The best order of 6 unequal ions in a quartic well

6 classical particles move on the x axis: 4 of kind A (charge q = 2, trap energy 0.5x⁴) and 2 of kind B (charge q = 9, trap energy 2.25x⁴). A pair at distance r adds qq′/r. Find the order in the ground state, and enclose its energy E₀.

Bounds, including the cost of other orders, are rounded outwards (lower ones down, upper ones up), and the closest rival's energy down and its slack up. Percentages come from the printed bounds.

In a fixed order each pair energy is convex in x′ − x, so it lies above its tangent at trial positions, a constant force qq′/r². The particles then decouple. With G the net force on one from the others, minimizing qx⁴/4 − Gx gives E ≥ E_trial − Σ [qx⁴/4 − Gx + ¾(G⁴/q)^(1/3)] for that whole order. Take ABAABA at −2.251, −1.291, −0.295, 0.295, 1.291, 2.251. For each later particle, a row gives the distance, the pair energy and the force on that particle.
A₁ | 0.96, 18.75, 19.531 | 1.956, 2.04499, 1.045 | 2.546, 1.57109, 0.617 | 3.542, 5.08187, 1.435 | 4.502, 0.88849, 0.197
B₂ | 0.996, 18.07229, 18.145 | 1.586, 11.34931, 7.156 | 2.582, 31.37103, 12.15 | 3.542, 5.08187, 1.435
A₃ | 0.59, 6.77966, 11.491 | 1.586, 11.34931, 7.156 | 2.546, 1.57109, 0.617
A₄ | 0.996, 18.07229, 18.145 | 1.956, 2.04499, 1.045
B₅ | 0.96, 18.75, 19.531
particle | G | qx³ | slack
A₁ | −22.825 | −22.812 | 2.9×10⁻⁶
B₂ | −19.355 | −19.365 | 1.1×10⁻⁶
A₃ | −0.074 | −0.051 | 0.00045
A₄ | 0.074 | 0.051 | 0.00045
B₅ | 19.355 | 19.365 | 1.1×10⁻⁶
A₆ | 22.825 | 22.812 | 2.9×10⁻⁶
The rows' pair energies sum to 28.33644 + 65.8745 + 19.70006 + 20.11728 + 18.75, and the trap adds 38.18229. The minimum for ABAABA is therefore in [190.9596, 190.9606].

trial for ABAABA | lower | upper | gap/E₀
equal spacing 0.9 from −2.25, matched to the equilibrium | 147 | 194 | 25%
equilibrium rounded to 0.1 | 190.40 | 191.12 | 0.38%
equilibrium rounded to 0.01 | 190.04 | 190.97 | 0.49%
equilibrium rounded to 0.001 | 190.95969 | 190.96058 | 0.00047%

The closest rival, ABAAAB, taken at −2.267, −1.317, −0.355, 0.2, 0.747, 1.685, has the unbalanced forces 0.013, 0.018, 0.029, −0.082, 0.036, 0.03, so it can't go below its energy less its slack, 191.383 − 0.031 = 191.352. Certifying all 9 orders (up to reflection) at their equilibria, in interval arithmetic, took under 0.01 s.
rank | order | spacings | E, at least
1 | ABAABA | 0.96, 1.00, 0.59, 1.00, 0.96 | 190.96056
2 | ABAAAB | 0.95, 0.96, 0.55, 0.55, 0.94 | 191.383
3 | BAAAAB | 0.92, 0.53, 0.52, 0.53, 0.92 | 192.12
4 | AABAAB | 0.53, 0.90, 1.01, 0.58, 0.96 | 193.01
5 | AABABA | 0.54, 0.91, 1.07, 1.05, 0.97 | 193.01
6 | AAABAB | 0.52, 0.50, 0.92, 1.05, 1.00 | 195.33
7 | AABBAA | 0.54, 0.93, 1.65, 0.93, 0.54 | 195.89
8 | AAABBA | 0.52, 0.51, 0.94, 1.61, 0.97 | 196.12
9 | AAAABB | 0.51, 0.49, 0.51, 0.97, 1.52 | 197.29
The first equilibrium's energy is at most 190.96057. So 190.96056 ≤ E₀ ≤ 190.96057, and the ground state is ABAABA. Any inequivalent order costs at least 0.42 more, about 0.22% of E₀.